A two-dimensional donor in a disc with a magnetic field and a flux line: local-energy bounds

In effective atomic units, H = ½(−i∇ + A)² − 1/r acts in the 2D continuum region r < 1.5, with ψ = 0 at r = 1.5. The vector potential A_φ = 2r + (1/3)/r describes a uniform field B = 4 and a line of 1/3 flux quanta at the centre. States go as e^(imφ). The wave function is regular at r = 0. Bound E, the second level with m = 0, from both sides. Levels are counted within that sector.

Bounds, including intermediate ones, are rounded outwards (lower ones down, upper ones up). Gaps and shortfalls come from the printed numbers.

Here ½(m/r + A_φ)² = (1/18)/r² + 2/3 + 2r², so the kinetic energy has angular momentum 1/3. The terms 2/3 + 2r² are at least 2/3. Removing the wall at r = 1.5 lowers every level, to the Coulomb level n = 1/3 + 3/2 = 11/6, so E ≥ −1²/(2·(11/6)²) + 2/3 ≥ 0.5179. A share 0.3 of the kinetic energy holds −1/r above its level n = 5/6, −0.72/0.3. The other 0.7 sees the empty cavity, whose second level exceeds 8.087, so E ≥ 0.7·8.087 − 0.72/0.3 + 2/3 ≥ 3.927. The tangent 1/r ≤ (1/18)/r² + 9/2 turns the empty cavity's Bessel order 1/3 into 0. That function's second positive zero exceeds 5.52, so E ≥ 5.52²/4.5 − 9/2 + 2/3 ≥ 2.937.

Put r = 1.5x and write the radial function as r^(1/3) f(x). On 0 < x < 1,
  Hf = [−12x f″ − 20f′ − (36 − 36x − 243x³)f]/(54x).
The boundary condition is f(1) = 0. Any such f with one simple node and a bounded local energy e = Hf/f is the second eigenfunction of H − e, with eigenvalue 0, so E lies between the extremes of e. The node is put at x = 2/5. For e to stay finite, f needs f′(0) = −(9/5)f(0) (the cusp), f″(1) = −(5/3)f′(1) and f″(2/5) = −(25/6)f′(2/5).

The simplest choice is f = 7460 − 13428x − 52493x² + 135781x³ − 103395x⁴ + 26075x⁵ = (1 − x)(2 − 5x)(3730 + 6341x − 13378x² + 5215x³). Then e = (2055760 − 1063216x + 237042x² + 1728603x³ − 3250854x⁴ + 1267245x⁵)/(201420 + 342414x − 722412x² + 281610x³), which is least near x = 0.40 and greatest at x = 0, so 7.09 ≤ E ≤ 10.21.

Degree 7 allows:
  f = (1 − x)(2 − 5x)(110 + 187x − 162x² − 551x³ + 695x⁴ − 225x⁵) = 220 − 396x − 1083x² + 967x³ + 4437x⁴ − 8070x⁵ + 5050x⁶ − 1125x⁷,
  f′ = −396 − 2166x + 2901x² + 17748x³ − 40350x⁴ + 30300x⁵ − 7875x⁶,
  f″ = −2166 + 5802x + 53244x² − 161400x³ + 151500x⁴ − 47250x⁵,
  54x·Hf = 91488x − 102912x² − 1014228x³ + 2522652x⁴ − 2236917x⁵ + 487161x⁶ + 1300491x⁷ − 2001510x⁸ + 1227150x⁹ − 273375x¹⁰,
  e = (15248 + 36216x − 80402x² + 48495x³ − 2082x⁴ − 47331x⁵ + 56295x⁶ − 18225x⁷)/(1980 + 3366x − 2916x² − 9918x³ + 12510x⁴ − 4050x⁵).
Expand both polynomials in x^j(1 − x)^(7 − j):
j | numerator | denominator | ratio
0 | 15248 | 1980 | 7.701
1 | 142952 | 17226 | 8.299
2 | 457102 | 58860 | 7.766
3 | 723405 | 95292 | 7.591
4 | 645878 | 80298 | 8.044
5 | 296821 | 36882 | 8.048
6 | 71389 | 9234 | 7.731
7 | 8214 | 972 | 8.451
The denominators are positive, so f has no other zero and e is a weighted mean of the ratios. Rows 3 and 7 prove 7.591 ≤ E ≤ 8.451.

The next level in the sector is Δ ≈ 10.4 higher. Polynomials that share a numerical solution's node, near x = 0.3999, are fitted to flatten e about its energy. Checked exactly, they give:
degree | lower | upper | gap/Δ | seconds
7 | 7.82 | 7.99 | 0.016 | 0.01
9 | 7.9250 | 7.9341 | 8.8e-4 | 0.02
11 | 7.92943 | 7.93006 | 6.1e-5 | 0.03
13 | 7.929730 | 7.929757 | 2.6e-6 | 0.05
16 | 7.929743387 | 7.929743473 | 8.3e-9 | 0.06

At E ≈ 7.930 the eigenfunction's series begins 1 − 1.8x − 5.12x² + 6.74x³ + 8.96x⁴ − 10.0x⁵, and f/220 begins 1 − 1.8x − 4.92x² + 4.40x³ + 20.2x⁴ − 36.7x⁵. The printed f of degree 7 has ⟨r⟩ ≈ 0.7741, against 0.7723 for the eigenfunction (both uncertified). Its bounds are 0.083 Δ apart, while its mean energy is only 1.2e-5 Δ above E (from unrounded values). With the node held at 2/5, the fit of degree 16 gives only 7.9238 ≤ E ≤ 7.9330, a gap of 8.8e-4 Δ. The comparison bounds fall short of the best upper bound by 0.71 Δ (free atom), 0.38 Δ (shared kinetic energy) and 0.48 Δ (inverse-square tangent).

Local-energy bounds on the same level with ∂ψ/∂r = −σψ at r = 1.5:
σ | lower | upper
0 | 4.808 | 4.809
0.7 | 5.360 | 5.361
7 | 7.075 | 7.076
∞ (ψ = 0) | 7.929 | 7.930